The best order of 6 unequal ions in a linear harmonic trap

6 classical particles move on the x axis: 3 of kind A (charge q = 1, trap energy x²), 2 of kind B (charge q = 1, trap energy 1.5x²) and 1 of kind C (charge q = 2, trap energy 1.5x²). A pair at distance r adds qq′/r. Find the order in the ground state, and enclose its energy E₀.

Bounds, including the cost of other orders, are rounded outwards (lower ones down, upper ones up), and the closest rival's energy down and its slack up. Percentages come from the printed bounds.

Clusters first. Write each trap energy as kx²/2. The k total 15, so Lagrange's identity bounds the trap energy below by Σ_pairs kk′r²/30, and each pair can be minimized alone.
pair | number | energy | best r | minimum
AA | 3 | (2/15)r² + 1/r | 1.554 | 0.9655
AB | 6 | (1/5)r² + 1/r | 1.357 | 1.1052
AC | 3 | (1/5)r² + 2/r | 1.71 | 1.7544
BB | 1 | (3/10)r² + 1/r | 1.186 | 1.2651
BC | 2 | (3/10)r² + 2/r | 1.494 | 2.0083
So E₀ ≥ 20.07. The sum of a triple's three such pair energies has the minimum (certified as below) AAA 3.2317 (×1), ABA 3.4020 (×6), AAC 4.9300 (×3), ABB 3.7956 (×3), ABC 5.1687 (×6), BBC 5.7251 (×1). Each pair lies in 4 triples, and dividing the total by 4 gives E₀ ≥ 21.63. The 15 clusters of 4, divided by 6, give 23.05. The 6 clusters of 5, divided by 4, give 24.27.

In a fixed order each pair energy is convex in x′ − x, so it lies above its tangent at trial positions, a constant force qq′/r². The particles then decouple. With G the net force on one from the others, minimizing kx²/2 − Gx gives E ≥ E_trial − Σ (kx − G)²/(2k) for that whole order. Take AABBAC at −1.69, −1.01, −0.41, 0.14, 0.73, 1.58. For each later particle, a row gives the distance, the pair energy and the force on that particle.
A₁ | 0.68, 1.4706, 2.163 | 1.28, 0.7813, 0.61 | 1.83, 0.5464, 0.299 | 2.42, 0.4132, 0.171 | 3.27, 0.6116, 0.187
A₂ | 0.6, 1.6667, 2.778 | 1.15, 0.8696, 0.756 | 1.74, 0.5747, 0.33 | 2.59, 0.7722, 0.298
B₃ | 0.55, 1.8182, 3.306 | 1.14, 0.8772, 0.769 | 1.99, 1.005, 0.505
B₄ | 0.59, 1.6949, 2.873 | 1.44, 1.3889, 0.965
A₅ | 0.85, 2.3529, 2.768
particle | G | kx | slack
A₁ | −3.43 | −3.38 | 0.00063
A₂ | −1.999 | −2.02 | 0.00011
B₃ | −1.192 | −1.23 | 0.00024
B₄ | 0.523 | 0.42 | 0.0018
A₅ | 1.375 | 1.46 | 0.0018
C₆ | 4.723 | 4.74 | 4.8×10⁻⁵
The rows' pair energies sum to 3.8231 + 3.8832 + 3.7004 + 3.0838 + 2.3529, and the trap adds 8.4353. The minimum for AABBAC is therefore in [25.2740, 25.2787].

trial for AABBAC | lower | upper | gap/E₀
equal spacing 0.7 from −1.85, matched to the equilibrium | 22.4 | 25.9 | 14%
equilibrium rounded to 0.1 | 24.92 | 25.32 | 1.6%
equilibrium rounded to 0.01 | 25.2740 | 25.2787 | 0.019%
equilibrium rounded to 0.001 | 25.27803 | 25.27816 | 0.00051%
Measured from the final upper bound, the cluster bounds leave 21%, 14%, 8.8% and 4.0%.

The closest rival, AAABBC, taken at −1.75, −1.07, −0.49, 0.07, 0.63, 1.51, has the unbalanced forces 0.041, −0.086, 0.097, −0.103, 0.036, 0.006, so it can't go below its energy less its slack, 25.408 − 0.007 = 25.401. Certifying all 30 orders (up to reflection) at their equilibria, in interval arithmetic, took 0.06 s. The table has the lowest 14 and the highest two.
rank | order | spacings | E, at least
1 | AABBAC | 0.69, 0.60, 0.55, 0.58, 0.85 | 25.27814
2 | AAABBC | 0.67, 0.58, 0.56, 0.56, 0.88 | 25.407
3 | AABABC | 0.68, 0.60, 0.54, 0.55, 0.87 | 25.511
4 | AABBCA | 0.69, 0.60, 0.56, 0.76, 0.86 | 25.654
5 | ABABAC | 0.71, 0.55, 0.55, 0.58, 0.85 | 25.669
6 | ABBAAC | 0.72, 0.56, 0.54, 0.57, 0.84 | 25.712
7 | ABAABC | 0.71, 0.55, 0.54, 0.55, 0.87 | 25.914
8 | ABABCA | 0.71, 0.55, 0.55, 0.76, 0.85 | 26.050
9 | ABBACA | 0.72, 0.57, 0.55, 0.75, 0.85 | 26.095
10 | AACBBA | 0.68, 0.75, 0.71, 0.57, 0.72 | 26.274
11 | AABCBA | 0.68, 0.60, 0.71, 0.71, 0.72 | 26.33
12 | BAABAC | 0.58, 0.56, 0.54, 0.58, 0.84 | 26.46
13 | BABAAC | 0.59, 0.57, 0.54, 0.57, 0.84 | 26.49
14 | BAAABC | 0.58, 0.55, 0.54, 0.55, 0.87 | 26.71
29 | BAAACB | 0.58, 0.55, 0.54, 0.71, 0.73 | 28.23
30 | BAACAB | 0.58, 0.55, 0.70, 0.71, 0.58 | 28.41
The first equilibrium's energy is at most 25.27815. So 25.27814 ≤ E₀ ≤ 25.27815, and the ground state is AABBAC. Any inequivalent order costs at least 0.12 more, about 0.47% of E₀.